Cutting a C₂₂H₁₆ hydrocarbon with four hexagons into fragments: lower bounds in the Hubbard model

The molecule is C₂₂H₁₆, with the SMILES C=Cc1c2ccccc2c(C=C)c2cc3ccccc3cc12. Its 22 carbons, numbered in that order, have one π orbital each, and the 25 bonds are 1–2–…–12, 13–14–…–22, 3–22, 4–9, 10–13, 13–22 and 15–20. The Hamiltonian is H = −t Σ hᵢⱼ + U Σ nᵢ↑nᵢ↓, where hᵢⱼ = Σσ (c†ᵢσ cⱼσ + h.c.) hops along a bond. Here t = 1 and U = 3, so energies are in units of t.

We bound E₀, the lowest energy of this finite lattice model with 22 π electrons, using interacting pieces of at most six atoms.

Bounds are rounded outwards (lower ones down, upper ones up, after a tiny safety margin that can shift even round values), unless marked “about”. Gaps and percentages come from the printed numbers.

From above, the best determinant found, which breaks spin symmetry with |n↑ − n↓| up to 0.77, gives −14.527 and a matrix-product state of bond dimension 300 gives E₀ ≤ −16.857, with a hopping energy of −26.4. For a lower bound, put xᵢ = nᵢ − 1 and qᵢ = xᵢ²/2. Since Σxᵢ = 0, the on-site terms equal 3Σqᵢ. If H is cut into pieces, E₀ is at least the sum of their lowest eigenvalues, each taken over all electron numbers N and spins S (Anderson's bound).

Start with the stars (an atom and its neighbours). A piece that lies inside a larger one is dropped. Each term is shared equally among those of the 20 pieces that contain it. Like pieces share a row.

piece | how many | N, S | energy ≥
−h₁₂ − (1/2)h₂₃ + 3q₁ + (3/2)q₂ + (3/4)q₃ | 2 | 3, 1/2 | −1.35085
−(1/2)(h₂₃ + h₃₄ + h₃,₂₂) + (3/2)q₂ + (3/4)(q₃ + q₄ + q₂₂) | 2 | 4, 1 | −1.22802
−(1/2)(h₃₄ + h₄₅ + h₄₉) + (3/4)(q₃ + q₄ + q₉) + q₅ | 4 | 4, 1 | −1.26664
−(1/2)(h₄₅ + h₅₆) + (3/4)q₄ + q₅ + q₆ | 4 | 3, 1/2 | −0.93882
−(1/2)(h₅₆ + h₆₇) + q₅ + q₆ + q₇ | 4 | 3, 1/2 | −0.91005
−(1/2)(h₁₃,₁₄ + h₁₄,₁₅) + (3/4)(q₁₃ + q₁₅) + q₁₄ | 2 | 3, 1/2 | −0.96715
−(1/2)(h₁₄,₁₅ + h₁₅,₁₆ + h₁₅,₂₀) + q₁₄ + q₁₆ + (3/4)(q₁₅ + q₂₀) | 2 | 4, 1 | −1.24254

So E₀ ≥ −2×1.35085 − 2×1.22802 − 4×1.26664 − 4×0.93882 − 4×0.91005 − 2×0.96715 − 2×1.24254 = −22.03916. The pieces' ground states disagree: ⟨h₄₅⟩ is 1.04 in {3, 4, 5, 9} but 1.37 in {4, 5, 6} (the symmetry-averaged trial state has 0.97), and ⟨q₃⟩ is 0.056 in {1, 2, 3} but 0.198 in {2, 3, 4, 22} (the trial state has 0.156). Moving a little of a term to the piece where it contributes the higher energy raises the sum.

The next table tunes the shares, then adds a free-electron piece that spans the whole graph (its minimum is −Σ|one-electron levels|), and then lets overlapping pieces trade terms Sᵢ·Sⱼ, xᵢxⱼ and longer hops that cancel in the sum. A linking piece is a bond that those rings miss, with its neighbours if that makes at most six.

pieces | how many | atoms in each | equal | tuned | free piece | trades | gap/hopping energy | seconds
bonds | 25 | 2 | −36.30 | −36.16 | −25.77 | −25.77 | 34% | 2.8
stars | 20 | 3–4 | −22.04 | −19.73 | −19.73 | −19.66 | 11% | 3.3
connected triples | 36 | 3 | −24.55 | −22.66 | −21.49 | −21.41 | 17% | 5.4
hexagons with linking pieces | 6 | 5–6 | −20.43 | −20.11 | −19.75 | −19.49 | 10% | 11
connected sets of four | 62 | 4 | −24.70 | −19.52 | −19.52 | −18.89 | 7.7% | 40
bonds with all their neighbours | 23 | 4–6 | −22.06 | −19.12 | −19.12 | −18.25 | 5.3% | 64

For the bonds with all their neighbours, the three steps remove 57%, 0% and 17% of the equal shares' gap. The connected sets of four end above the hexagons with linking pieces, although the latter have up to six atoms. Without the free piece, the tuned bonds do worse than simply dropping U, which gives about −29.91.

Here is a whole certificate on the bonds with all their neighbours, with the shares from the column “tuned” rounded. One piece is left with no terms. Copies are images under the twofold symmetry of H. A piece's slack is its mean in the symmetry-averaged trial state less its bound.

piece | copies | N, S | energy ≥ | slack
−h₁₂ − 0.94h₂₃ − 0.31h₃₄ − 0.29h₃,₂₂ + 3(q₁ + q₂) + 2.04q₃ + 0.05q₄ − 0.03q₂₂ | 2 | 5, 1/2 | −1.903 | 0.152
−0.01h₃₄ + 0.01q₃ + 0.02q₄ | 2 | 2, 0 | −0.014 | 0.009
−0.06h₂₃ − 0.07h₃₄ − 0.24h₃,₂₂ − 0.12h₁₃,₂₂ − 0.21h₂₁,₂₂ + 0.55q₃ − 0.02q₁₃ + 0.22q₂₁ + 0.81q₂₂ | 2 | tie, 5 to 7 electrons | −0.507 | 0.081
−0.58h₃₄ − 0.89h₄₅ − 0.46h₄₉ − 0.35h₅₆ + 0.26(q₃ + q₆) + 2.89q₄ + 2.08q₅ − 0.08q₉ | 2 | 5, 1/2 | −1.720 | 0.239
−0.03(h₃₄ + h₉,₁₀) − 0.04(h₄₅ + h₈₉) − 0.08h₄₉ + 0.2(q₄ + q₉) + 0.01(q₅ + q₈) | 1 | 6, 0 | −0.169 | 0.025
−0.02h₁₃,₂₂ | 1 | 2, 0 | −0.041 | 0.023
−0.47h₃,₂₂ − 0.37h₁₃,₂₂ − 0.16h₂₀,₂₁ − 0.74h₂₁,₂₂ + 0.14q₃ − 0.01(q₁₃ + q₂₀) + 1.71q₂₁ + 2.24q₂₂ | 2 | 5, 1/2 | −1.304 | 0.194
−0.07h₄₅ − 0.32h₅₆ − 0.21h₆₇ − 0.08q₄ + 0.67q₅ + 0.95q₆ + 0.22q₇ | 2 | 3, 1/2 or 5, 1/2 | −0.498 | 0.052
−0.33(h₅₆ + h₇₈) − 0.58h₆₇ + 0.24(q₅ + q₈) + 1.57(q₆ + q₇) | 1 | 4, 0 | −1.030 | 0.103
−0.05h₁₃,₁₄ − 0.16h₁₄,₁₅ − 0.1h₁₅,₁₆ − 0.07h₁₅,₂₀ + 0.01q₁₃ + 0.4q₁₄ + 0.46q₁₅ + 0.05q₁₆ − 0.01q₂₀ | 2 | 5, 1/2 | −0.287 | 0.042
−0.68h₁₄,₁₅ − 0.85h₁₅,₁₆ − 0.43h₁₅,₂₀ − 0.34h₁₆,₁₇ + 0.67q₁₄ + 2.69q₁₅ + 2.1q₁₆ + 0.16q₁₇ − 0.08q₂₀ | 2 | 5, 1/2 | −1.736 | 0.210
−0.05h₁₅,₁₆ − 0.24h₁₆,₁₇ − 0.15h₁₇,₁₈ − 0.05q₁₅ + 0.52q₁₆ + 0.7q₁₇ + 0.15q₁₈ | 2 | 4, 0 | −0.362 | 0.038
−0.42(h₁₆,₁₇ + h₁₈,₁₉) − 0.7h₁₇,₁₈ + 0.33(q₁₆ + q₁₉) + 1.99(q₁₇ + q₁₈) | 1 | 4, 0 | −1.262 | 0.123

So E₀ ≥ −2×1.903 − 2×0.014 − 2×0.507 − 2×1.720 − 0.169 − 0.041 − 2×1.304 − 2×0.498 − 1.030 − 2×0.287 − 2×1.736 − 2×0.362 − 1.262 = −19.164. The slacks of all copies add up to 2.308, which is this certificate's gap up to rounding, and 21% of that lies in the piece on {3, 4, 5, 6, 9} and its image. The best entry in the table of all the cuts gives −18.25 ≤ E₀ ≤ −16.857.